Is there a gap in a qutrit chain with the moves 01 ↔ 10, 11 ↔ 12 and 21 ↔ 22?

Each site of an infinite chain has the states |0⟩, |1⟩, |2⟩, and H = Σhᵢ, where hᵢ acts on 2 consecutive sites as P₁ + P₂ + P₃ + P₄, with orthogonal projectors on
P₁: 2|01⟩ − |10⟩
P₂: 2|11⟩ − |12⟩
P₃: |21⟩ − 2|22⟩
P₄: |20⟩
Bound Δ, the infimum of the positive spectrum over all finite defects and domain walls between zero-energy states.

All bounds are rounded outwards (lower ones down, upper ones up). The percentage width comes from the printed bounds, as does the percentage after “at least”, which is rounded down.

The moves conserve the count N(1) + N(2). Up to period 3, the repeating pattern on which no term acts is 0.

Upper bounds. H maps a finite defect in such patterns only to other shapes and positions of it, and any positive level among these is at least Δ (z is the Bloch phase per step, tried at ±1). A search of hundreds of defects for low levels gave this example:
- …000 1 000… only hops, in steps of 1. On it 5H = 5 − 2z − 2z⁻¹. At z = 1 this is 1/5.

On 3 sites, h₁+h₂ splits the strings on which it acts into connected classes:
001 010 100: [[4,−2,0], [−2,5,−2], [0,−2,1]]/5, eigenvalues 0, 3/5, 7/5
011 012 101 102 110 120: [[8,−2,−2,0,0,0], [−2,5,0,−2,0,0], [−2,0,5,0,−2,0], [0,−2,0,1,0,0], [0,0,−2,0,5,−2], [0,0,0,0,−2,6]]/5, characteristic polynomial 3125x⁶ − 18750x⁵ + 42750x⁴ − 46000x³ + 23205x² − 4410x + 64, eigenvalues 0.0158, 0.421, 0.874, 1.13, …
020 (and 2 more with this spectrum): 1
021 022: [[1,−2], [−2,4]]/5, eigenvalues 0, 1
111 112 121 122 (and 1 more with this spectrum): [[8,−2,−2,0], [−2,5,0,−2], [−2,0,2,−2], [0,−2,−2,5]]/5, characteristic polynomial 625x⁴ − 2500x³ + 3125x² − 1250x + 36, eigenvalues 0.0312, 0.752, 1.25, 1.97
201 210 220: [[9,−2,0], [−2,2,−2], [0,−2,9]]/5, eigenvalues 1/5, 9/5, 2

Lower bounds. Let εₘ be the least nonzero level of m consecutive terms with open ends. Terms more than 1 apart commute, so their products are ≥ 0, and ‖h‖ ≤ 1. Squaring the block and adding its translates, as Knabe did, then gives Δ ≥ (mεₘ − 1)/(m − 1), which no length below makes positive. More flexibly, a semidefinite program makes Σᵢⱼhᵢhⱼ/(m − |i − j|) − γΣhᵢ/m + Y⊗1 − 1⊗Y ≥ 0 on the block, where Y acts on the excited states of m − 1 terms, within each class of strings that they connect. Over all translates Y cancels and only distant products are missing, so H² ≥ γH and Δ ≥ γ.
m | largest matrix | εₘ ≥ | in the class of | unknowns in Y | γ | seconds
2 | 6 | 0.0157 | 011 | 4 | fails (≈ −0.94) | 0.01
3 | 16 | 0.00391 | 0011 | 54 | 0.152 | 0.06
4 | 40 | 0.000958 | 00011 | 383 | 0.199999 | 0.2
5 | 120 | 0.000237 | 000011 | – | not run | 0.04
6 | 336 | 0.00005 | 0000011 | – | not run | 0.2

What mattered at m = 4. Each version of that inequality is limited by a worst block state (uncertified), whose products at distance 0, 1, … add up to about the best γ, in units of its energy. With Y = 0 it has 1, 4, 51, 44% of its energy on successive terms, whereas Y forces equal shares.
version | % of its energy in the leading parts of h | products by distance | γ
Y = 0 | P₁: 58, P₂: 42, the rest: <1 | 1.000, −1.357, 0.042, 0.002 | none
no products beyond distance 1 | P₄: 33, P₂: 26, P₃: 21, P₁: 20 | 1.000, −0.900 | 0.100
full | P₁: 100 | 1.000, −0.800, ≈0, ≈0 | 0.199999

So 0.199999 ≤ Δ ≤ 1/5, a width of under 0.001% of the upper bound. The level ε₆ ≤ 0.00006, with ≈0, <1, 1, 5, 51, 43% of its energy on successive terms, lies at least 99% below Δ: the ends put it inside the bulk gap.